Random isotopes in a harmonic zigzag chain: the zero-point energy

Atoms of mass 1 on the infinite zigzag chain (short bonds join i to i + 1, and long bonds i to i + 2) have one displacement x each. A site has 2 short bonds and 2 long bonds. A bond costs ½K(x_i − x_j)², with K = 2 (short) and 1 (long), and each site has a tether 2x². Independently, with probability 1/5, each atom has its mass multiplied by 9.
Bound the quantum ground-state energy per atom, e, with ħ = 1.

Bounds and ranges, including those in percent, are rounded outwards (lower ends down, upper ends up). Gaps and other percentages come from the printed bounds.

Let ξ = 1 or 1/9 be the factor on an atom's inverse mass, so that ξ_k = ⟨ξᵏ⟩ = 37/45, 65/81, 2917/3645, 5249/6561, 236197/295245. With D the force-constant matrix in mass-weighted coordinates, e = ½ tr √D per atom. This is 1.557086 to 1.557087 if every ξ = 1, and 0.519028 to 0.519029 if every ξ = 1/9. It is jointly concave in the ξ's and, as a trace norm, jointly convex in their square roots. By Jensen's inequality, the uniform crystal with ξ = 37/45 gives e ≤ 1.4120, and that with ξ = 169/225 = ⟨√ξ⟩² gives e ≥ 1.3494. The latter is also the energy of two pure domains, up to rounding.

At most μ₀ = 1 mode per atom can have ω > 0. The moments μ_k = tr Dᵏ per atom are sums over closed walks on the atoms. Staying has the weight 10/m, and stepping along a bond −K/m. Using one atom j times brings a factor ξ_j:
μ₁ = 10ξ₁ = 74/9
μ₂ = 100ξ₂ + 10ξ₁² = 11746/135
μ₃ = 1000ξ₃ + 300ξ₁ξ₂ − 24ξ₁³ ≈ 984.8760
μ₄ = 10000ξ₄ + 4000ξ₁ξ₃ + 2034ξ₂² − 828ξ₁²ξ₂ + 32ξ₁⁴ ≈ 11507.55
μ₅ = 100000ξ₅ + 50000ξ₁ξ₄ + 51700ξ₂ξ₃ − 8700ξ₁²ξ₃ − 9060ξ₁ξ₂² + 1120ξ₁³ξ₂ − 40ξ₁⁵ ≈ 137072.6

Now 2e sums ω over the modes, and μ_k sums ω²ᵏ. By Hölder's inequality, e ≤ ½√(μ₀μ₁) ≤ 1.4338 and e ≥ ½√(μ₁³/μ₂) ≥ 1.2637. Polynomials that are nonnegative for ω ≥ 0 and have no odd power beyond ω, summed over the modes, do better:
(ω − 1.5)²(ω − 3.5)²(ω² + 10ω + 30.25) = ω⁶ − 34.25ω⁴ + 576.4375ω² − 1312.5ω + 833.765625 ≥ 0, so 2625e ≤ 833.765625μ₀ + 576.4375μ₁ − 34.25μ₂ + μ₃, or e ≤ 1.3632.
ω(ω − 3)⁴(ω³ + 12ω² + 52.2ω + 86.4) = ω⁸ − 37.8ω⁶ + 567ω⁴ − 5103ω² + 6998.4ω ≥ 0, so 13996.8e ≥ 5103μ₁ − 567μ₂ + 37.8μ₃ − μ₄, or e ≥ 1.3106.

Such polynomials with n double roots need the moments up to μ_2n, and the best roots are Gauss nodes. The moments are exact, from an expansion in the fluctuations of ξ with the listed number of terms.
n | μ_2n/μ_(2n−1) | terms | e ≥ | e ≤ | gap/upper bound | seconds from n − 1 to n
2 | 11.7 | 302 | 1.318 | 1.363 | 3.3% | 0.004
3 | 12.1 | 1362 | 1.3382 | 1.3524 | 1.0% | 0.007
4 | 12.3 | 5228 | 1.34834 | 1.35114 | 0.21% | 0.02
5 | 12.4 | 18214 | 1.35028 | 1.35101 | 0.054% | 0.05
6 | 12.4 | 60680 | 1.35059 | 1.35096 | 0.027% | 0.2
8 | 12.5 | 616810 | 1.350887 | 1.350923 | 0.0027% | 2
9 | 12.6 | 1917000 | 1.350910 | 1.350922 | 0.00089% | 6
In all, 1.350910 ≤ e ≤ 1.350922.

The random mixture lies 0.106% to 0.108% above two pure domains, so zero-point motion strictly favours demixing. At other probabilities, with n = 8:
probability | μ₁ | μ₂ | e ≥ | e ≤ | excess over domains
0.1 | 82/9 | 39862/405 | 1.454080 | 1.454103 | 0.054% to 0.057%
0.25 | 70/9 | 6590/81 | 1.299220 | 1.299262 | 0.126% to 0.131%
0.5 | 50/9 | 1450/27 | 1.040173 | 1.040262 | 0.203% to 0.213%
0.75 | 10/3 | 730/27 | 0.780021 | 0.780159 | 0.18% to 0.21%
0.9 | 2 | 518/45 | 0.623544 | 0.623600 | 0.113% to 0.124%